Zero-point isotope shift between ⁶Li⁹Be⁻ and ⁷Li⁹Be⁻

The ¹Σ⁺ state of ⁶Li⁹Be⁻, not rotating, is modelled in cm⁻¹ on the whole line by

H = −5.65443 d²/dx² + V, V = 2058y² + 80y⁴ − 40y⁵, y = 1 − e⁻ˣ < 1.

Here x = 1.1(r − 2.926) for a bond length r in Å, and the reduced mass 3.60739 u gives the kinetic coefficient K = 5.65443. V was fitted to CCSD(T)/def2-TZVPPD energies from 2.46 to 3.77 Å (rms error 1 cm⁻¹ about its unrounded minimum) and made to keep a single well outside that range; the rounded numbers define H.

For ⁷Li⁹Be⁻ (reduced mass 3.94489 u) V is the same and K = 5.17067. With E(K) the lowest eigenvalue, bound Δ = E(5.65443) − E(5.17067), and the rms spread of r in ⁶Li⁹Be⁻. All claims are about this model, not about experiment.

Bounds, including derived ones and any figure marked "at least", are rounded outwards (lower ones down, upper ones up). Percentages of Δ come from the printed bounds, and ⟨V⟩ is the printed upper bound less the kinetic energy.

Sturm's theorem gives V ≥ 2062(y − 6×10⁻⁶)² − 0.051, a Morse curve, so at each K used below

E(K) ≥ 0.999994√(2062K) − K/4 − 0.051.

This is 106.513 for ⁶Li⁹Be⁻ and 101.912 for ⁷Li⁹Be⁻. The state exp(−px − be⁻ˣ) has kinetic energy Kp/2. For ⁶Li⁹Be⁻, p = 18.6 and b = 19.1 give 52.58620 and ⟨V⟩ ≈ 54.03942, so E ≤ 106.62562, with energy variance 0.3496. For ⁷Li⁹Be⁻, p = 19.5 and b = 20 give 50.41403 and ⟨V⟩ ≈ 51.60054, so E ≤ 102.01457, with energy variance 0.1931. From V ≥ 2070y² − 1, the next levels are at least 310.8 and 297.7. Temple's inequality subtracts 0.3496/204.17 and 0.1931/195.69, leaving the lower bounds 106.62390 and 102.01357.

Subtracting gives 4.49 ≤ Δ ≤ 4.72 with the Morse bound. But H is linear in K, so E(K) is concave, and the slope Δ/0.48376 lies between those of chords reaching a distance h further out on either side, to fictitious masses. Errors in E are then multiplied by 0.48376/h, while curvature costs more as h grows. With h = 0.8, the Morse formula gives E(6.45443) ≥ 113.699 and E(4.37067) ≥ 93.789, so

(113.699 − 106.62562)/0.8 ≤ Δ/0.48376 ≤ (102.01457 − 93.789)/0.8, or 4.27 ≤ Δ ≤ 4.98.

The table repeats this with three grades of bound on E, each also calculated at the fictitious masses. The last multiplies the trial state by a sextic in y (5 ms per mass), which gives [106.6251536, 106.6251540] and [102.0143242, 102.0143245] for the two real ones.

Δ from | Morse | Temple | Temple, 7 functions
subtraction | [4.49, 4.72] | [4.6093, 4.6121] | [4.6108291, 4.6108298]
h = 3 | [3.9, 5.8] | [4.0, 5.8] | [4.0, 5.8]
h = 0.8 | [4.27, 4.98] | [4.35, 4.93] | [4.35, 4.93]
h = 0.2 | [4.18, 5.01] | [4.46, 4.77] | [4.46, 4.77]
h = 0.05 | [3.3, 5.8] | [4.48, 4.74] | [4.49, 4.74]
h = 0.01 | [−1, 10] | [4.43, 4.78] | [4.50, 4.73]

With the Morse bound, subtraction (5.0% of Δ) beats the best chords (15%, at h = 0.8). With Temple's, subtraction (0.061% of Δ) beats the best chords (5.6%, at h = 0.05). With 7 functions, subtraction (1.5×10⁻⁵% of Δ) beats the best chords (5.0%, at h = 0.01). The table's best ends give 4.6108291 ≤ Δ ≤ 4.6108298 cm⁻¹. The harmonic rule √2058·(√5.65443 − √5.17067) = 4.7177 is too high by at least 0.10; less the Morse term 0.48376/4 it is 4.5968, too low by at least 0.014.

The slope dE/dK is ⟨−d²/dx²⟩. Chords to K = 5.65443 ± 0.006, with 11 functions, put it between 9.3154 and 9.3206, so Heisenberg's inequality gives Var x ≥ 1/(4·9.3206). In the other direction, the sum rule Σₙ(Eₙ − E₀)|x₀ₙ|² = 5.65443 gives Var x ≤ 5.65443/(E₁ − E₀). From V ≥ 2080y² − 2, E₂ ≥ 504, and Lehmann's method with 10 functions proves E₁ − E₀ ≥ 205.036. Dividing by the scale 1.1 Å⁻¹, the rms spread of r in ⁶Li⁹Be⁻ lies in [14.88, 15.10] pm. A grid solution has 14.99 pm, with 2.8% of the sum rule beyond n = 1 (both uncertified). The harmonic value 14.717 pm is too low by at least 0.16 pm.

Gaps and ratios use the printed bounds unless stated. Intermediate decimals and uncertified values are each rounded from full precision.